The order of levels in a quartic-plus-sextic potential in three dimensions

(a) A particle in three dimensions has H = −∇² + V with V = r⁶/4 + r⁴ (ħ²/2m = 1). Let E(n, ℓ) be the level with n radial nodes and angular momentum ℓ ≥ 0. Place E(1, 0) among the nodeless levels E(0, ℓ).
(b) As in (a), with V = r⁶/4 + 9r⁴.

Bounds are rounded outwards (lower ones down, upper ones up). Percentages come from the rounded numbers as printed.

(a) Sector ℓ = 0. Here ∇²ψ = ψ″ + 2ψ′/r, with weight r². Let ξ = P exp(−∫W dr) have one node. States that vanish at ξ's node form a subspace of codimension one, on which Barta's argument works on each side, so E(1, 0) ≥ inf U with U = Hξ/ξ = V + div W − W² + (2WP′ − ∇²P)/P and div W = W′ + 2W/r. W is chosen to cancel the pole, and primes mean d/dr. Take P = r² − 2/3 and W = 9r/4. Then
  2WP′ − ∇²P = 9r² − 6 = 9(r² − 2/3)
  V + div W − W² = r⁶/4 + r⁴ − 81r²/16 + 27/4
  U = r⁶/4 + r⁴ − 81r²/16 + 63/4
  U − 56/5 = r⁶/4 + r⁴ − 81r²/16 + 91/20 = (r² − 3/2)²(r²/4 + 67/64) + (45/64)(r² − 53/30)² ≥ 0
so E(1, 0) ≥ 56/5 = 11.2.

Take φ = e^(−5r²/4) and the orthogonal χ = (r² − 3/5)φ. Matrix elements are taken as (g, Hh) = ∫(g′h′ + Vgh). Averaging over the normalized φ², ⟨rⁿ⁺²⟩/⟨rⁿ⟩ = (n + 3)/5, so ⟨r²⟩ = 3/5, ⟨r⁴⟩ = 3/5, ⟨r⁶⟩ = 21/25, ⟨r⁸⟩ = 189/125 and ⟨r¹⁰⟩ = 2079/625. Then
  (φ, Hφ) = ⟨r⁶/4 + r⁴ + 25r²/4⟩ = 21/100 + 3/5 + 15/4 = 114/25
  (φ, Hχ) = ⟨r⁸/4 + 17r⁶/20 + 113r⁴/20 − 35r²/4⟩ = 189/500 + 357/500 + 339/100 − 21/4 = −96/125
  (χ, Hχ) = ⟨r¹⁰/4 + 7r⁸/10 + 257r⁶/50 − 857r⁴/50 + 49r²/4⟩ = 2079/2500 + 1323/1250 + 5397/1250 − 2571/250 + 147/20 = 2046/625
  ‖χ‖² = ⟨r⁴ − 6r²/5 + 9/25⟩ = 3/5 − 18/25 + 9/25 = 6/25
The Ritz values solve (E − 114/25)(E − 341/25) = 1536/625, so E(0, 0) ≤ 91/10 − √((227/50)² + 1536/625) < 4.30 and E(1, 0) ≤ 91/10 + √((227/50)² + 1536/625) < 13.91.

Sector ℓ = 1, where ψ = rf(r) times a harmonic and the weight is r⁴. The state f = e^(−ar²/2) has ⟨rⁿ⁺²⟩/⟨rⁿ⟩ = (n + 5)/(2a), and kinetic energy 5a/2. So ⟨H⟩ = 5a/2 + 315/(32a³) + 35/(4a²), which has a minimum near a = 2.30, and a = 5/2 gives E(0, 1) ≤ 25/4 + 63/100 + 7/5 = 207/25 = 8.28.

Sector ℓ = 3, where ψ = r³f(r) times a harmonic and the weight is r⁸. Here H ≥ inf U with U = V + div W − W² and div W = W′ + 8W/r. For W = 5r/2,
  div W = 45/2 and W² = 25r²/4
  U = r⁶/4 + r⁴ − 25r²/4 + 45/2
  U − 127/8 = r⁶/4 + r⁴ − 25r²/4 + 53/8 = (r² − 2)²(r²/4 + 7/8) + (9/8)(r² − 5/3)² ≥ 0
so E(0, 3) ≥ 127/8 > 15.87.

So E(0, 1) < E(1, 0) < E(0, 3), with 11.20 ≤ E(1, 0) ≤ 13.91, a width of 29% of its numerical height above E(0, 0). These bounds don't place E(0, 2). Numerically (uncertified), E(1, 0) ≈ 13.618, E(0, 0) ≈ 4.253, E(0, 1) ≈ 8.076, E(0, 2) ≈ 12.478 and E(0, 3) ≈ 17.374.

(b) Sector ℓ = 0. Here ∇²ψ = ψ″ + 2ψ′/r, with weight r². Take P = r² − 2/5 and W = r³/2 + 71r/20. Then
  2WP′ − ∇²P = 2r⁴ + 71r²/5 − 6 = (2r² + 15)(r² − 2/5)
  V + div W − W² = 109r⁴/20 − 4041r²/400 + 213/20
  U = 109r⁴/20 − 3241r²/400 + 513/20
  U − 45/2 = 109r⁴/20 − 3241r²/400 + 63/20 = (109/20)(r² − 3/4)² + 29r²/400 + 27/320 ≥ 0
so E(1, 0) ≥ 45/2 = 22.5.

Take φ = e^(−9r²/4) and the orthogonal χ = (r² − 1/3)φ. Averaging over the normalized φ², ⟨rⁿ⁺²⟩/⟨rⁿ⟩ = (n + 3)/9, so ⟨r²⟩ = 1/3, ⟨r⁴⟩ = 5/27, ⟨r⁶⟩ = 35/243, ⟨r⁸⟩ = 35/243 and ⟨r¹⁰⟩ = 385/2187. Then
  (φ, Hφ) = ⟨r⁶/4 + 9r⁴ + 81r²/4⟩ = 35/972 + 5/3 + 27/4 = 2054/243
  (φ, Hχ) = ⟨r⁸/4 + 107r⁶/12 + 69r⁴/4 − 63r²/4⟩ = 35/972 + 3745/2916 + 115/36 − 21/4 = −536/729
  (χ, Hχ) = ⟨r¹⁰/4 + 53r⁸/6 + 257r⁶/18 − 61r⁴/2 + 49r²/4⟩ = 385/8748 + 1855/1458 + 8995/4374 − 305/54 + 49/12 = 1318/729
  ‖χ‖² = ⟨r⁴ − 2r²/3 + 1/9⟩ = 5/27 − 2/9 + 1/9 = 2/27
The Ritz values solve (E − 2054/243)(E − 659/27) = 143648/19683, so E(0, 0) ≤ 7985/486 − √((3877/486)² + 143648/19683) < 8.01 and E(1, 0) ≤ 7985/486 + √((3877/486)² + 143648/19683) < 24.86.

Sector ℓ = 1, where ψ = rf(r) times a harmonic and the weight is r⁴. The state f = e^(−ar²/2) has ⟨rⁿ⁺²⟩/⟨rⁿ⟩ = (n + 5)/(2a), and kinetic energy 5a/2. So ⟨H⟩ = 5a/2 + 315/(32a³) + 315/(4a²), which has a minimum near a = 4.04, and a = 4 gives E(0, 1) ≤ 10 + 315/2048 + 315/64 = 30875/2048 < 15.08.

Sector ℓ = 3, where ψ = r³f(r) times a harmonic and the weight is r⁸. Here H ≥ inf U with U = V + div W − W² and div W = W′ + 8W/r. For W = 4r,
  div W = 36 and W² = 16r²
  U = r⁶/4 + 9r⁴ − 16r² + 36
  U − 29 = r⁶/4 + 9r⁴ − 16r² + 7 = (r² − 2/3)²(r²/4 + 13/12) + (33/4)(r² − 8/9)² ≥ 0
so E(0, 3) ≥ 29.

So E(0, 1) < E(1, 0) < E(0, 3), with 22.50 ≤ E(1, 0) ≤ 24.86, a width of 14% of its numerical height above E(0, 0). These bounds don't place E(0, 2). Numerically (uncertified), E(1, 0) ≈ 24.524, E(0, 0) ≈ 7.968, E(0, 1) ≈ 14.927, E(0, 2) ≈ 22.798 and E(0, 3) ≈ 31.416.